Effective mass along ∇x from the ground state's density, in a square lattice with plane group p4gm

In the infinite continuum, H = −∇² + (∇²√ρ)/√ρ has ground state √ρ, where

ρ = 1 + 0.35 C₁
C₁ = sin 3x sin 2y − sin 2x sin 3y

For small k along ∇x the lowest band is φ|k|². Bound φ = m/m*, which is also a mean-field condensate's superfluid fraction at this density.

Bounds are rounded outwards (lower ones down, upper ones up). Percentages come from the printed numbers.

For periodic u, the state √ρ exp(iκ(x + u)) has energy κ²J, where J = ⟨ρ|∇(x + u)|²⟩ is a mean over the cell. The best u is exact to order κ², so φ = min J. Subdividing the cell proves 0.36 ≤ ρ ≤ 1.64, so φ ≥ 0.36. By Cauchy–Schwarz, any conserved current also gives a lower bound. A uniform one gives φ ≥ 1/⟨1/ρ⟩ ≥ 0.93, and straight streamlines (Leggett) the mean of each line's harmonic mean, φ ≥ 0.93. At fixed x, ρ averages to 1, so no u(x) improves on φ ≤ 1.

Any u has a residual r = ∇·ρ∇(x + u), and correcting it would lower J by exactly ⟨r (−∇·ρ∇)⁻¹ r⟩. Replacing ρ there by its extremes puts the minimum between J − R/0.36 and J − R/1.64, where R = ⟨r (−∇²)⁻¹ r⟩. These ten waves are needed, with −∇²f = tf:

wave | t | mean square
f₁ = cos 3x sin 2y | 13 | 1/4
f₂ = cos 2x sin 3y | 13 | 1/4
f₃ = sin x cos y | 2 | 1/4
f₄ = sin 4x | 16 | 1/2
f₅ = sin 5x cos y | 26 | 1/4
f₆ = sin x cos 5y | 26 | 1/4
f₇ = sin 6x | 36 | 1/2
f₈ = sin 5x cos 5y | 50 | 1/4
f₉ = sin 6x cos 4y | 52 | 1/4
f₁₀ = sin 4x cos 6y | 52 | 1/4

∇x·∇C₁ = 3 f₁ − 2 f₂. So u = 0 has r = 1.05 f₁ − 0.7 f₂ and R = 1.05²×(1/4)/13 + 0.7²×(1/4)/13 ≈ 0.03063, giving 0.914 ≤ φ ≤ 0.982, which gains nothing from below. Next vary u in f₁ and f₂.

−∇·(C₁∇f₁) = (1/4) f₃ − (13/4) f₅ − (13/4) f₆ + (9/2) f₇ + (25/4) f₈ − (13/2) f₉
−∇·(C₁∇f₂) = (1/4) f₃ − 2 f₄ + (13/4) f₅ − (13/4) f₆ − (25/4) f₈ + (13/2) f₁₀

With coefficients c₁ and c₂, J = 1 − 0.525 c₁ + 0.35 c₂ + 3.25 c₁² + 3.25 c₂². Near its minimum, u = 0.081 f₁ − 0.054 f₂ has J ≈ 0.969375 and
r = −0.003 f₁ + 0.002 f₂ − 0.0023625 f₃ − 0.0378 f₄ + 0.1535625 f₅ + 0.0307125 f₆ − 0.127575 f₇ − 0.2953125 f₈ + 0.184275 f₉ + 0.12285 f₁₀.
Then R ≈ 0.00118 (its largest parts being 37% from f₈, 19% from f₅ and 19% from f₇), so 0.9660 ≤ φ ≤ 0.9687. The best u has the symmetry of ∇x·∇ρ, and all such waves up to a cutoff give:

symmetrized waves in u | J ≤ | φ ≥ | φ ≤ | width/(1 − φ) | time
11 with t ≤ 13 | 0.9694 | 0.9661 | 0.9687 | 8.1% | 1 ms
25 with t ≤ 32 | 0.9691 | 0.9665 | 0.9686 | 6.6% | 0.9 ms
56 with t ≤ 72 | 0.96812 | 0.96794 | 0.96808 | 0.44% | 1 ms
124 with t ≤ 157 | 0.9680441 | 0.9680401 | 0.9680433 | 0.010% | 2 ms
273 with t ≤ 346 | 0.96804227 | 0.96804222 | 0.96804226 | 0.00013% | 5 ms

So 1.03301275 ≤ m*/m ≤ 1.03301280. Second order in ρ − 1 gives 1 − 0.03063, which is provably too high, by about 4.2% of 1 − φ.

Changing the modulation gives:

ρ | second order | certified φ
1 + 0.175 C₁ | 0.9923 | [0.9922, 0.9923]